Free energy of a mixed-spin Heisenberg cluster of six sites

Quantum spins a, b, c, d, f of size 3/2 and e of size 1 have H = ΣJ S·S′ = a·e + a·f + b·d + b·e + c·d + c·e + d·e. With ħ and Boltzmann's constant 1, bound F = −T ln Z at T = 3.

Bounds are rounded outwards (lower ones down, upper ones up), and the gaps between them come from the printed numbers.

There are 4⁵ × 3 = 3072 states. With X = S(S + 1) = 15/4 and 2, the means mₙ of Hⁿ over them are m₁ = 0, m₂ = ΣJ²XX′/3 = (4×2×(15/4) + 3×(15/4)²)/3 = 385/16 and, with two triangles, bde and cde, m₃ = (2/3)ΣΠ(JX) − ΣJ³XX′/6 = (2/3)(2×225/8) − (1155/16)/6 = 815/32. Exact integer traces give the next ones as 404665/256, 1045505/256, 623596585/4096, 4883734905/8192.

Adding angular momenta, a·(e + f) ≥ −21/4, (b·d + b·e + d·e) ≥ −19/4 and c·(d + e) ≥ −21/4, so H ≥ −61/4. Parallel spins give the ceiling 51/4.

Z/3072 is the mean over the spectrum of φ(x) = exp(−(1/3)x), whose derivatives alternate in sign. A Gauss, Radau or Lobatto rule replaces the spectrum by a few weighted nodes with the same first K moments. It fixes none, one or both of those two ends as nodes, and the others are the roots of an orthogonal polynomial. By Hermite's remainder it overestimates Z if it has a node at −61/4, and otherwise underestimates it.
K = 2: Radau gives (385/4106) φ(−61/4) + 0.9062 φ(385/244) ≈ 15.125 + 0.536, so F ≥ −32.344.
   Radau gives 0.87106 φ(−385/204) + (385/2986) φ(51/4) ≈ 1.6340 + 0.0018, so F ≤ −25.566.
K = 3: Lobatto gives 0.042755 φ(−61/4) + 0.8717 φ(−0.5026) + 0.08550 φ(51/4) ≈ 6.897 + 1.031 + 0.001, so F ≥ −30.302.
   Gauss, from the roots of 1232x² − 1304x − 29645, gives 0.55363 φ(−4.4046) + 0.446368 φ(5.46304) ≈ 2.4035 + 0.0722, so F ≤ −26.809.
K = 4: Radau, from the roots of x² − 3.808x − 19.72, gives 0.01602 φ(−61/4) + 0.6606 φ(−2.928) + 0.3234 φ(6.736) ≈ 2.584 + 1.753 + 0.034, so F ≥ −28.516.
   Radau, from the roots of x² + 3.0734x − 16.265, gives 0.37053 φ(−5.8525) + 0.5874 φ(2.779) + 0.04204 φ(51/4) ≈ 2.6065 + 0.2326 + 0.0006, so F ≤ −27.221.
K = 5: Lobatto, from the roots of x² + 0.52113x − 17.547, gives 0.007772 φ(−61/4) + 0.48516 φ(−4.4576) + 0.4747 φ(3.936) + 0.03235 φ(51/4) ≈ 1.2537 + 2.1438 + 0.1278 + 0.0005, so F ≥ −27.871.
   Gauss, from the roots of x³ − 1.8446x² − 63.740x + 18.917, gives 0.218796 φ(−7.27471) + 0.6216 φ(0.2947) + 0.1596 φ(8.825) ≈ 2.4726 + 0.5634 + 0.0084, so F ≤ −27.430.
K = 6: Radau, from the roots of x³ − 5.2759x² − 50.672x + 86.594, gives 0.003804 φ(−61/4) + 0.32476 φ(−5.8699) + 0.5558 φ(1.535) + 0.1156 φ(9.611) ≈ 0.6136 + 2.2978 + 0.3332 + 0.0047, so F ≥ −27.626.
   Radau, from the roots of x³ + 3.9762x² − 45.850x − 75.757, gives 0.13148 φ(−8.372) + 0.56292 φ(−1.528) + 0.28355 φ(5.923) + 0.022048 φ(51/4) ≈ 2.142 + 0.937 + 0.039 + 0.0003, so F ≤ −27.502.

Twenty traces took 6 s. Gaps are relative to −T ln 3072 − F, which is 3.45 at the last row's midpoint, and K = 11 is skipped.
K | F ≥ | F ≤ | gap
6 | −27.626 | −27.502 | 3.6%
7 | −27.559 | −27.526 | 0.96%
8 | −27.5414 | −27.5338 | 0.22%
9 | −27.5373 | −27.5356 | 0.049%
10 | −27.53636 | −27.53604 | 0.0093%
12 | −27.5361520 | −27.5361422 | 0.00028%
13 | −27.5361464 | −27.5361448 | 4.6×10⁻⁵%
For the lower bound at K = 6, the bond-by-bond floor −85/4 gives −27.788, and the floor −13.27 from a certified diagonalization gives −27.592.

The susceptibility has χT = tr M²e^(−H/T)/Z, with M = ΣSᶻ. The same rules bound that trace, on the spectrum weighted by M², and it is divided by the opposite bound on Z. The mean of M² over all states is ΣX/3 = 83/12, that of M²H is (2/9)ΣJXX′ = 385/24, and higher powers of H give 40715/192, 260405/192, 53158475/3072, 946848815/6144. With K = 12:
T | F ≥ | F ≤ | χT ≥ | χT ≤
12 | −97.332 | −97.331 | 5.733 | 5.734
6 | −50.049 | −50.048 | 4.819 | 4.820
3 | −27.537 | −27.536 | 3.550 | 3.551
3/2 | −17.889 | −17.881 | 2.17 | 2.20
3/4 | −14.93 | −14.48 | 0.60 | 2.76